How low can the energy of C₂₀H₄₂ go?

162 nonrelativistic electrons move in the continuum among 62 fixed point nuclei: 20 of charge 6 and 42 of charge 1. All Coulomb terms are included. E is the infimum of the ground-state energy, in hartrees, over all positions of the nuclei. Bound it by hand.

Final and intermediate bounds are rounded outwards (lower ones down, upper ones up), with the constant K rounded down. Gaps come from the printed bounds.

1. The united atom. Drop every repulsion, and give a nucleus of charge Z the share Z/162 of the kinetic energy. The Hamiltonian becomes an average of bare atoms of charge 162, whose shells fill as 2, 8, 18, 32, 50, 52:
E ≥ −13122·(2 + 8/4 + 18/9 + 32/16 + 50/25 + 52/36) = −150174.

2. The nearest nucleus. The potential is linear in each nuclear charge, so at worst each is 0 or 6. By Baxter's inequality the whole potential energy is at least −Σ 13/dᵢ, where dᵢ is electron i's distance from the nearest nucleus. The kinetic energy at density ρ is at least K∫ρ^(5/3) (Lieb–Thirring), with K = 2.23 (Frank, Hundertmark, Jex and Nam), and Kρ^(5/3) − Wρ ≥ −cW₊^(5/2) with c = 0.4(0.6/K)^(3/2). Here c ≤ 0.0559. For W = 13/d − 13/0.3, ∫W₊^(5/2) ≤ 62·(5π²/4)·13^(5/2)·√0.3 ≤ 255300, so
E ≥ −0.0559·255300 − 162·13/0.3 ≥ −21292.

3. Teller's theorem. By Lieb and Oxford, Σ 1/rᵢⱼ averages at least the Hartree energy D less 1.68∫ρ^(4/3). Since 1.68ρ^(4/3) ≤ 0.36ρ^(5/3) + 0.84²ρ/0.36, that costs 0.84²·162/0.36 ≤ 317.6 and leaves K = 1.87, with c ≤ 0.0727. What remains is a Thomas–Fermi functional, in which atoms never bind, so each nucleus can be treated alone. The tangent to D at a cloud that screens Z/r to W = Z/(r(1 + ar)²) costs 0.4Z²a, and ∫W^(5/2) = (35π²/32)Z^(5/2)/√a.
C, with a = 1.8: 0.4·6²·1.8 + 0.0727·(35π²/32)·6^(5/2)/√1.8 ≤ 77.51
H, with a = 0.99: 0.4·1²·0.99 + 0.0727·(35π²/32)·1^(5/2)/√0.99 ≤ 1.185
So E ≥ −20·77.51 − 42·1.185 − 317.6 ≥ −1918.

4. Separate atoms as the trial state. For this bound, take the filling 1s² 2p⁴, which needn't be the atom's own. Average over determinants and drop exchange. By Newton's theorem each pair repels by at most ⟨1/r⟩ of its later member, so each subshell sees a point charge Z* and can be hydrogenic. Within a nodeless one there is a further factor 1 − C(4n, 2n)/16ⁿ, at most 5/8 for 1s and 0.73 for 2p.
C 1s²: Z* = 6 − 5/16 = 5.6875, energy −2·5.6875²/2 ≤ −32.34
C 2p⁴: Z* = 6 − 2 − 1.5·0.73 = 2.905, energy −4·2.905²/8 ≤ −4.21
A hydrogen atom has −1/2.
Adding the atoms, E ≤ −20·36.55 − 42·1/2 = −752.

Result: −1918 ≤ E ≤ −752. Relative to the trial state's total binding, 752, the gaps are 19870% (united atom), 2731% (Baxter and Lieb–Thirring) and 155% (Teller).